Borromean windows of AABC and its parts, in barrier-ringed wells

Particles move in the three-dimensional continuum at zero total momentum, with H = Σkᵢpᵢ² + gΣxᵢⱼ v(rᵢⱼ), p = −i∇ and v(r) = −exp(−r²) + 0.3 exp(−(r/2)²). Here k = ħ²/2m is 1 for A, 1/2 for B and 1 for C, and x is 0 for AA, 1 for AB, 1.3 for AC and 0.5 for BC. Like particles are bosons. For AAB, AAC, ABC and AABC, numbered as written, bound the critical g above which H has negative spectrum. Which can be bound while none of their parts is?

Bounds are rounded outwards (lower ones down, upper ones up), which can only narrow a proved window. The table's ratios come from the printed bounds, and are also rounded outwards.

Counting nodes at zero energy shows that p² + gv first binds at g₀ ∈ [8.9724, 8.9725]. So a pair binds at g₀(kᵢ + kⱼ)/x, which is in [13.458, 13.459] for AB, [13.803, 13.804] for AC and [26.917, 26.918] for BC.
If the kinetic energy T is at least Σaᵢⱼpᵢⱼ², with each pᵢⱼ conjugate to rᵢⱼ, then H ≥ 0 for g ≤ g₀ min(a/x). The naive shares (kᵢ + kⱼ)/(number of bodies − 1) drop each pair's overall motion, and Hall and Post's (kᵢ + kⱼ)(mᵢ + mⱼ)/Σm do not. Better still, take a simplex with squared edges Dᵢⱼ, put (Dⱼₗ − Dᵢₗ)/2Dᵢⱼ of each spectator's pₗ into pᵢⱼ, match T whenever pᵢ = −pⱼ and the rest vanish, and tune D until a is nearly proportional to x. Shares and their equations are exact rationals, used unrounded, and decimals of a/x are rounded down. In the other direction, a trial state has negative energy above g = ⟨T⟩/⟨−Σxv⟩.

AAB. For AB, the naive a/x = 3/4 gives 6.729, and Hall and Post's 9/8 gives 10.093. Edges D₁₂ = 43 and D₁₃ = 26 give p₁₂ = (p₁ − p₂)/2 and p₁₃ = (p₁ − p₃)/2 − (17/52)p₂. Matching needs
a₁₂ + 1.3676 a₁₃ ≈ 2
(1/4) a₁₂ + 1.0300 a₁₃ ≈ 1.5
so T ≈ 0.01236 p₁₂² + 1.453 (p₁₃² + p₂₃²). Now a/x ≥ 1.453, and nothing binds up to 13.036.

AAC. For AC, the naive a/x = 10/13 gives 6.901, and Hall and Post's 40/39 gives 9.202. Edges D₁₂ = 38 and D₁₃ = 26 give p₁₂ = (p₁ − p₂)/2 and p₁₃ = (p₁ − p₃)/2 − (3/13)p₂. Matching needs
a₁₂ + (361/338) a₁₃ = 2
(1/4) a₁₂ + (725/676) a₁₃ = 2
so T = (4/363) p₁₂² + (676/363) (p₁₃² + p₂₃²). Now a/x ≥ 1.432, and nothing binds up to 12.848.

ABC. For AB, AC and BC, the naive a/x = (3/4, 10/13, 3/2) gives 6.729, and Hall and Post's (9/8, 10/13, 9/4) gives 6.901. Edges D₁₂ = 35, D₁₃ = 43 and D₂₃ = 45 give p₁₂ = (p₁ − p₂)/2 + (1/35)p₃, p₁₃ = (p₁ − p₃)/2 + (5/43)p₂ and p₂₃ = (p₂ − p₃)/2 + (4/45)p₁. Matching needs
a₁₂ + 0.1472 a₁₃ + 0.1690 a₂₃ ≈ 1.5
0.2222 a₁₂ + a₁₃ + 0.3468 a₂₃ ≈ 2
0.2794 a₁₂ + 0.3798 a₁₃ + a₂₃ ≈ 1.5
so T ≈ 1.174 p₁₂² + 1.535 p₁₃² + 0.5890 p₂₃². Now a/x ≥ (1.174, 1.180, 1.177), and nothing binds up to 10.533.

AABC. For AB, AC and BC, the naive a/x = (1/2, 20/39, 1) gives 4.486, and Hall and Post's (9/10, 8/13, 9/5) gives 5.521. Edges D₁₂ = 63, D₁₃ = 44, D₁₄ = 51 and D₃₄ = 44 give p₁₂ = (p₁ − p₂)/2, p₁₃ = (p₁ − p₃)/2 − (19/88)p₂ − (7/88)p₄, p₁₄ = (p₁ − p₄)/2 − (2/17)p₂ and p₃₄ = (p₃ − p₄)/2 + (7/88)(p₁ + p₂). Matching needs
a₁₂ + 1.0251 a₁₃ + 0.7630 a₁₄ ≈ 2
(1/4) a₁₂ + 1.0807 a₁₃ + 0.2638 a₁₄ + 0.1768 a₃₄ ≈ 1.5
(1/4) a₁₂ + 0.3545 a₁₃ + 1.1462 a₁₄ + 0.3359 a₃₄ ≈ 2
0.3536 a₁₃ + (1/2) a₁₄ + a₃₄ ≈ 1.5
so T ≈ (3.466×10⁻⁷) p₁₂² + 0.9903 (p₁₃² + p₂₃²) + 1.291 (p₁₄² + p₂₄²) + 0.5044 p₃₄². Now a/x ≥ (0.9903, 0.9929, 1.008), and nothing binds up to 8.885.

Sums of correlated Gaussians (their number and time in brackets) give upper bounds. The last column is the critical g relative to the g at which one of the cluster's pairs first binds, so it is at most 1.
cluster | critical g ≥ | ≤, small basis | ≤, large basis | ratio
AAB | 13.036 | 13.244 (8, 0.1 s) | 13.240 (32, 1.0 s) | [0.968, 0.984]
AAC | 12.848 | 13.163 (8, 0.1 s) | 13.161 (32, 1.2 s) | [0.930, 0.954]
ABC | 10.533 | 11.083 (8, 0.2 s) | 11.078 (32, 1.2 s) | [0.782, 0.824]
AABC | 8.885 | 9.426 (10, 0.2 s) | 9.424 (48, 4.2 s) | [0.660, 0.701]
AAB is bound with no bound part for 13.240 < g ≤ 13.458. AAC is bound with no bound part for 13.161 < g ≤ 13.803. ABC is bound with no bound part for 11.078 < g ≤ 13.458. AABC is bound with no bound part for 9.424 < g ≤ 10.533.